NH₃⁹⁺ as a puckered square: a two-sided bound from Temple's inequality, with the next level bounded by Sturmians

An electron moves around these fixed nuclei, with positions (x, y, z) in bohr:
  1: charge 7 at (0.003, 0, 0.001)
  2: charge 1 at (−0.231, 0.234, −0.151)
  3: charge 1 at (−0.231, −0.234, −0.151)
  4: charge 1 at (−0.465, 0, 0.001)
E is the ground-state energy. In atomic units, without the constant repulsion between the nuclei, H = −∇²/2 + V, where V is the sum over the nuclei of −(charge)/(distance from the nucleus). Write Δ for ∇².
A variational calculation with many Gaussians gives E ≈ −32.169 (computed). It guides the search, but the proof does not rely on it. The task is to bound E from both sides, without a basis set. Proved bounds are rounded outwards at each step, and the window comes from the printed bounds.

Let E₁ be the next level among states that are even in y, as the lowest one is. On these states (H − E)(H − E₁) ≥ 0, as no level lies between. For a trial state with mean ⟨H⟩ < E₁ and variance σ² = ⟨H²⟩ − ⟨H⟩², that gives
  ⟨H⟩ − σ²/(E₁ − ⟨H⟩) ≤ E ≤ ⟨H⟩ (Temple's inequality).
E₁ may be replaced by a proved lower bound that is still above ⟨H⟩, but not by a variational estimate, which is too high. So first bound E₁ from below.

Let T = (k² − ∇²)/2. By the Birman–Schwinger principle, H has as many levels below −k²/2 as −kT⁻¹V has eigenvalues above k. For one nucleus of charge Z, that operator's eigenvalues are Z/n, and its eigenfunctions are the Sturmians of shell n, which are hydrogen-like orbitals that all have the exponent k. Keep the shells n ≤ N on each nucleus, and raise its other eigenvalues to Z/(N + 1). In the inner product ⟨f|T|g⟩, that gives
  −kT⁻¹V ≤ C + F,
where the number C is the sum of Z/(N + 1) over the nuclei, and F is the sum of Z(1/n − 1/(N + 1)) times the projection on each shell that is kept. F has finite rank, so its eigenvalues are those of a small matrix of the Sturmians' overlaps. These are polynomials times exponentials, such as (1 + kR) exp(−kR) for two 1s Sturmians a distance R apart. If C plus F's second largest eigenvalue on these states is at most k, then E₁ ≥ −k²/2. Each step tries one more shell on each group of nuclei, up to N = 3, and keeps the best if it gains enough. Here are the smallest such k, rounded up, as shells are added, where N is listed for the groups of nuclei {1}, {2, 3} and {4}:
  N | size of the matrix | C | k | F's two largest eigenvalues | −k²/2, rounded down
  1, 1, 1 | 3 | 5.000 | 5.64 | 3.726, 0.640 | −16.0
  2, 1, 1 | 6 | 3.833 | 5.49 | 4.907, 1.648 | −15.1 (kept)
  1, 2, 1 | 7 | 4.667 | 5.5 | 3.963, 0.824 | −15.2
  1, 1, 2 | 6 | 4.833 | 5.59 | 3.812, 0.757 | −15.7
  3, 1, 1 | 12 | 3.250 | 5.48 | 5.491, 2.222 | −15.1
  2, 2, 1 | 10 | 3.500 | 5.32 | 5.157, 1.816 | −14.2 (kept)
  2, 1, 2 | 9 | 3.667 | 5.41 | 5.001, 1.737 | −14.7
One more step, not shown, raises the bound by less than 5% of its distance from the computed E, so it is not kept. At k = 5.32, the condition was verified in interval arithmetic, which proves E₁ ≥ −14.2.

Terms that are alike share a coefficient, and are written as sums:
  Σ is over all the nuclei
  Σ_A is over nucleus 1
  Σ_B is over nuclei 2 and 3
  Σ_C is over nucleus 4
  Σ_K is over the pairs (1, 2) and (1, 3), 0.36 apart
  Σ_L is over the pairs (2, 4) and (3, 4), 0.36 apart
  Σ_M is over the pair (1, 4), 0.47 apart
  Σ_N is over the pair (2, 3), 0.47 apart
  Σ_T is over the triple (1, 2, 3)
Inside a sum, a, b and d are the electron's distances from the first, second and third nucleus. So |∇a| = 1 and Δa = 2/a, and c = ∇a·∇b is the cosine of the angle between the directions to the two nuclei. Also r² = x² + y² + z².

Now take ψ = P, with P a combination of Slater-like functions, so that Hψ = VP − ΔP/2. The variance is the mean square of Hψ/ψ − ⟨H⟩, the deviation of the local energy. The tables of regions show where that is large, but do not steer the search. Each round scans a fixed list of functions, with exponents and constants sized from the variational calculation, skipping any that are nearly combinations of those in use. Of the candidates that do not raise ⟨H⟩ too far, it keeps the one that gives the least σ². The others shown are sampled afterwards, favouring a low σ² or ⟨H⟩ but leaving out near-ties with the one kept. These rounds are only computed, and the last state is then treated rigorously.

Using the computed E, draw an exponent at random near 0.9√(−2E), and round it. Start with equal orbitals on all the nuclei, P = Σ(exp(−7.5a)).
Then ⟨H⟩ ≈ −20.4 and σ² ≈ 1000. Temple's correction is about 1000/6.2 ≈ 160.

Round 1. The variance comes from these regions:
  region | probability | share of σ² | mean deviation there
  within 0.1 of nucleus 1 | 4% | 3% | −28
  within 0.1 of nucleus 2 or 3 | 7% | 54% | 60
  within 0.1 of nucleus 4 | 4% | 29% | 60
  in between | 72% | 13% | −6
  over 0.3 from every nucleus | 13% | 1% | −9
Some of the candidates have these Laplacians:
  f = Σ_K(exp(−3.75a − 3.75b)), Δf = Σ_K((−7.5/a − 7.5/b + 28.125(1 + c)) exp(−3.75a − 3.75b)).
  f = Σ_K(exp(−7.5a)/(0.5 + b)), Δf = Σ_K((−15/(a(0.5 + b)) + 56.25/(0.5 + b) − 2/(b(0.5 + b)²) + 15c/(0.5 + b)² + 2/(0.5 + b)³) exp(−7.5a)).
  f = Σ_B(a exp(−7.5a)), Δf = Σ_B((2/a − 30 + 56.25a) exp(−7.5a)).
  f = exp(−10√(0.1 + r²)), Δf = (100r²/(0.1 + r²) + 10r²/((0.1 + r²)√(0.1 + r²)) − 30/√(0.1 + r²)) exp(−10√(0.1 + r²)).
  f = Σ_M(exp(−7.5a)/(0.5 + b)), Δf = Σ_M((−15/(a(0.5 + b)) + 56.25/(0.5 + b) − 2/(b(0.5 + b)²) + 15c/(0.5 + b)² + 2/(0.5 + b)³) exp(−7.5a)).
With the coefficients that minimize σ² for each of the 90 candidates, the results include:
  function | its coefficient | ⟨H⟩ | σ²
  Σ_K(exp(−3.75a − 3.75b)) | −17000 | −27.28 | 273
  Σ_K(exp(−7.5a)/(0.5 + b)) | 28 | −31.87 | 26.9
  Σ_B(a exp(−7.5a)) | 9.9 | −21.74 | 209
  exp(−10√(0.1 + r²)) | 64 | −29.53 | 409
  Σ_M(exp(−7.5a)/(0.5 + b)) | 46 | −31.83 | 28.9
Keep Σ_K(exp(−7.5a)/(0.5 + b)). Rounded, P = Σ(exp(−7.5a)) + 30 Σ_K(exp(−7.5a)/(0.5 + b)).
Then ⟨H⟩ ≈ −31.9 and σ² ≈ 27. Temple's correction is about 27/18 ≈ 1.5.

Round 2. The variance comes from these regions:
  region | probability | share of σ² | mean deviation there
  within 0.1 of nucleus 1 | 20% | 60% | 6
  within 0.1 of nucleus 2 or 3 | 1% | 6% | 7
  within 0.1 of nucleus 4 | under 0.5% | 1% | 1
  in between | 71% | 27% | −1.2
  over 0.3 from every nucleus | 8% | 6% | −4.5
Some of the candidates have these Laplacians:
  f = Σ_L(b² exp(−7.5a)), Δf = Σ_L((6 − 15b²/a + 56.25b² − 30bc) exp(−7.5a)).
  f = Σ_A(a exp(−7.5a)), Δf = Σ_A((2/a − 30 + 56.25a) exp(−7.5a)).
  f = Σ_A(a exp(−20a)), Δf = Σ_A((2/a − 80 + 400a) exp(−20a)).
  f = Σ_K(ab exp(−5a − 5b)), Δf = Σ_K((2a/b + 2b/a − 10a(2 + c) − 10b(2 + c) + 2c + 50ab(1 + c)) exp(−5a − 5b)).
  f = Σ_N(exp(−3.75a − 3.75b)), Δf = Σ_N((−7.5/a − 7.5/b + 28.125(1 + c)) exp(−3.75a − 3.75b)).
  f = Σ_A(a² exp(−10a)), Δf = Σ_A((6 − 60a + 100a²) exp(−10a)).
With the coefficients that minimize σ² for each of the 89 candidates, the results include:
  function | its coefficient | ⟨H⟩ | σ²
  Σ_L(b² exp(−7.5a)) | no gain (meaning under about 1%)
  Σ_A(a exp(−7.5a)) | 75 | −32.10 | 6.65
  Σ_A(a exp(−20a)) | 40 | −31.85 | 22.4
  Σ_K(ab exp(−5a − 5b)) | 170 | −32.05 | 5.83
  Σ_N(exp(−3.75a − 3.75b)) | −69 | −31.87 | 21.7
  Σ_A(a² exp(−10a)) | 610 | −32.10 | 10.1
Keep Σ_K(ab exp(−5a − 5b)). Rounded, P = Σ(exp(−7.5a)) + 20 Σ_K(exp(−7.5a)/(0.5 + b)) + 170 Σ_K(ab exp(−5a − 5b)).
Then ⟨H⟩ ≈ −32.04 and σ² ≈ 5.9. Temple's correction is about 5.9/18 ≈ 0.33.

Round 3. The variance comes from these regions:
  region | probability | share of σ² | mean deviation there
  within 0.1 of nucleus 1 | 16% | 21% | −0.5
  within 0.1 of nucleus 2 or 3 | 1% | 4% | 0.3
  within 0.1 of nucleus 4 | under 0.5% | 6% | 7
  in between | 71% | 64% | 0.1
  over 0.3 from every nucleus | 12% | 5% | within ±0.05
Some of the candidates have these Laplacians:
  f = Σ_B(a exp(−20a)), Δf = Σ_B((2/a − 80 + 400a) exp(−20a)).
  f = x exp(−10√(0.03 + r²)), Δf = (100r²x/(0.03 + r²) + 10r²x/((0.03 + r²)√(0.03 + r²)) − 50x/√(0.03 + r²)) exp(−10√(0.03 + r²)).
  f = Σ_K(b² exp(−7.5a)), Δf = Σ_K((6 − 15b²/a + 56.25b² − 30bc) exp(−7.5a)).
  f = Σ_A(exp(−7.5a)/(0.2 + a)), Δf = Σ_A((−15/(a(0.2 + a)) + 56.25/(0.2 + a) − 2/(a(0.2 + a)²) + 15/(0.2 + a)² + 2/(0.2 + a)³) exp(−7.5a)).
With the coefficients that minimize σ² for each of the 88 candidates, the results include:
  function | its coefficient | ⟨H⟩ | σ²
  Σ_B(a exp(−20a)) | −3.2 | −32.052 | 5.74
  x exp(−10√(0.03 + r²)) | 64 | −32.100 | 4.10
  Σ_K(b² exp(−7.5a)) | 18 | −32.120 | 2.81
  Σ_A(exp(−7.5a)/(0.2 + a)) | −0.17 | −32.056 | 5.75
Keep Σ_K(b² exp(−7.5a)). Rounded, P = Σ(exp(−7.5a)) + 24 Σ_K(exp(−7.5a)/(0.5 + b)) + 170 Σ_K(ab exp(−5a − 5b)) + 20 Σ_K(b² exp(−7.5a)).
Then ⟨H⟩ ≈ −32.12 and σ² ≈ 2.8. Temple's correction is about 2.8/18 ≈ 0.16.

Round 4. The variance comes from these regions:
  region | probability | share of σ² | mean deviation there
  within 0.1 of nucleus 1 | 16% | 23% | −0.3
  within 0.1 of nucleus 2 or 3 | 1% | 6% | −0.7
  within 0.1 of nucleus 4 | under 0.5% | 5% | 4
  in between | 70% | 41% | −0.3
  over 0.3 from every nucleus | 13% | 25% | 1.9
Some of the candidates have these Laplacians:
  f = r² exp(−7.5√(0.1 + r²)), Δf = (6 + 56.25r⁴/(0.1 + r²) + 7.5r⁴/((0.1 + r²)√(0.1 + r²)) − 52.5r²/√(0.1 + r²)) exp(−7.5√(0.1 + r²)).
  f = Σ_B(exp(−10a)), Δf = Σ_B((100 − 20/a) exp(−10a)).
  f = r² exp(−7.5√(0.03 + r²)), Δf = (6 + 56.25r⁴/(0.03 + r²) + 7.5r⁴/((0.03 + r²)√(0.03 + r²)) − 52.5r²/√(0.03 + r²)) exp(−7.5√(0.03 + r²)).
  f = Σ_K((a + b)² exp(−3.75a − 3.75b)), Δf = Σ_K((4(a + b)/a − 7.5(a + b)²/a + 4(a + b)/b − 7.5(a + b)²/b + 4(1 + c) − 30(1 + c)(a + b) + 28.125(1 + c)(a + b)²) exp(−3.75a − 3.75b)).
  f = Σ_C(a² exp(−7.5a)), Δf = Σ_C((6 − 45a + 56.25a²) exp(−7.5a)).
  f = Σ_N((a − b)² exp(−3.75a − 3.75b)), Δf = Σ_N((4(a − b)/a − 7.5(a − b)²/a − 4(a − b)/b − 7.5(a − b)²/b + 4(1 − c) + 28.125(1 + c)(a − b)²) exp(−3.75a − 3.75b)).
With the coefficients that minimize σ² for each of the 87 candidates, the results include:
  function | its coefficient | ⟨H⟩ | σ²
  r² exp(−7.5√(0.1 + r²)) | −110 | −32.153 | 1.65
  Σ_B(exp(−10a)) | 1.5 | −32.118 | 2.49
  r² exp(−7.5√(0.03 + r²)) | −73 | −32.154 | 1.55
  Σ_K((a + b)² exp(−3.75a − 3.75b)) | −7.1 | −32.144 | 2.30
  Σ_C(a² exp(−7.5a)) | no gain
  Σ_N((a − b)² exp(−3.75a − 3.75b)) | 15 | −32.117 | 2.71
Keep r² exp(−7.5√(0.03 + r²)). Rounded, P = Σ(exp(−7.5a)) + 20 Σ_K(exp(−7.5a)/(0.5 + b)) + 170 Σ_K(ab exp(−5a − 5b)) + 20 Σ_K(b² exp(−7.5a)) − 70r² exp(−7.5√(0.03 + r²)).
Then ⟨H⟩ ≈ −32.154 and σ² ≈ 1.6. Temple's correction is about 1.6/18 ≈ 0.089.

Round 5. The variance comes from these regions:
  region | probability | share of σ² | mean deviation there
  within 0.1 of nucleus 1 | 17% | 14% | 0.1
  within 0.1 of nucleus 2 or 3 | 1% | 12% | −1.2
  within 0.1 of nucleus 4 | under 0.5% | 18% | 7
  in between | 71% | 50% | within ±0.05
  over 0.3 from every nucleus | 11% | 6% | −0.1
Some of the candidates have these Laplacians:
  f = Σ_B(exp(−20a)), Δf = Σ_B((400 − 40/a) exp(−20a)).
  f = Σ_M(exp(−6a − 1.5b)), Δf = Σ_M((−12/a − 3/b + 38.25 + 18c) exp(−6a − 1.5b)).
  f = Σ_M((b² − a²) exp(−10b)), Δf = Σ_M((20a²/b − 60b − 100a² + 40ac + 100b²) exp(−10b)).
  f = Σ_M(ab exp(−3.75a − 3.75b)), Δf = Σ_M((2a/b + 2b/a − 7.5a(2 + c) − 7.5b(2 + c) + 2c + 28.125ab(1 + c)) exp(−3.75a − 3.75b)).
With the coefficients that minimize σ² for each of the 86 candidates, the results include:
  function | its coefficient | ⟨H⟩ | σ²
  Σ_T(exp(−2.5a − 2.5b − 2.5d)) | 6.9 | −32.152 | 1.31
  Σ_B(exp(−10a)) | 1.7 | −32.152 | 1.04
  Σ_B(exp(−20a)) | 0.66 | −32.155 | 1.09
  Σ_M(exp(−6a − 1.5b)) | 19 | −32.159 | 0.939
  Σ_M((b² − a²) exp(−10b)) | 2.5 | −32.153 | 1.04
  Σ_M(ab exp(−3.75a − 3.75b)) | 33 | −32.151 | 1.25
Keep Σ_M(exp(−6a − 1.5b)). Rounded, P = Σ(exp(−7.5a)) + 23 Σ_K(exp(−7.5a)/(0.5 + b)) + 140 Σ_K(ab exp(−5a − 5b)) + 30 Σ_K(b² exp(−7.5a)) − 90r² exp(−7.5√(0.03 + r²)) + 20 Σ_M(exp(−6a − 1.5b)).
Then ⟨H⟩ ≈ −32.159 and σ² ≈ 0.96. Temple's correction is about 0.96/18 ≈ 0.053.

Round 6. The variance comes from these regions:
  region | probability | share of σ² | mean deviation there
  within 0.1 of nucleus 1 | 17% | 13% | within ±0.05
  within 0.1 of nucleus 2 or 3 | 1% | 10% | −1.6
  within 0.1 of nucleus 4 | under 0.5% | 23% | 7
  in between | 70% | 44% | within ±0.05
  over 0.3 from every nucleus | 12% | 10% | −0.1
Some of the candidates have these Laplacians:
  f = Σ_M(b exp(−7.5a)), Δf = Σ_M((2/b − 15b/a + 56.25b − 15c) exp(−7.5a)).
  f = Σ_C(exp(−10a)), Δf = Σ_C((100 − 20/a) exp(−10a)).
  f = Σ_C(exp(−7.5a)/(0.5 + a)), Δf = Σ_C((−15/(a(0.5 + a)) + 56.25/(0.5 + a) − 2/(a(0.5 + a)²) + 15/(0.5 + a)² + 2/(0.5 + a)³) exp(−7.5a)).
  f = Σ_L(exp(−3.75a − 3.75b)/(a + b)), Δf = Σ_L((−7.5/(a(a + b)) − 7.5/(b(a + b)) + 28.125(1 + c)/(a + b) − 2/(a(a + b)²) − 2/(b(a + b)²) + 15(1 + c)/(a + b)² + 4(1 + c)/(a + b)³) exp(−3.75a − 3.75b)).
With the coefficients that minimize σ² for each of the 85 candidates, the results include:
  function | its coefficient | ⟨H⟩ | σ²
  Σ_M(b exp(−7.5a)) | 41 | −32.162 | 0.548
  Σ_C(exp(−10a)) | −0.62 | −32.161 | 0.591
  Σ_C(exp(−7.5a)/(0.5 + a)) | −0.32 | −32.161 | 0.592
  Σ_L(exp(−3.75a − 3.75b)/(a + b)) | −0.20 | −32.159 | 0.907
Keep Σ_M(b exp(−7.5a)). Rounded, P = Σ(exp(−7.5a)) + 22 Σ_K(exp(−7.5a)/(0.5 + b)) + 70 Σ_K(ab exp(−5a − 5b)) + 7 Σ_K(b² exp(−7.5a)) − 55r² exp(−7.5√(0.03 + r²)) + 52 Σ_M(exp(−6a − 1.5b)) + 40 Σ_M(b exp(−7.5a)).
Then ⟨H⟩ ≈ −32.163 and σ² ≈ 0.56. Temple's correction is about 0.56/18 ≈ 0.031.
One more round still finds a gain, but only six rounds were planned, so stop here.

For the last state kept, integration with interval arithmetic on boxes, with separate bounds at the nuclei and far away, gives −32.1652 ≤ ⟨H⟩ ≤ −32.1600 and σ² ≤ 0.564. Temple's correction is at most 0.564/17.9 ≤ 0.0316, which proves −32.1968 ≤ E ≤ −32.1600, a window of 0.037.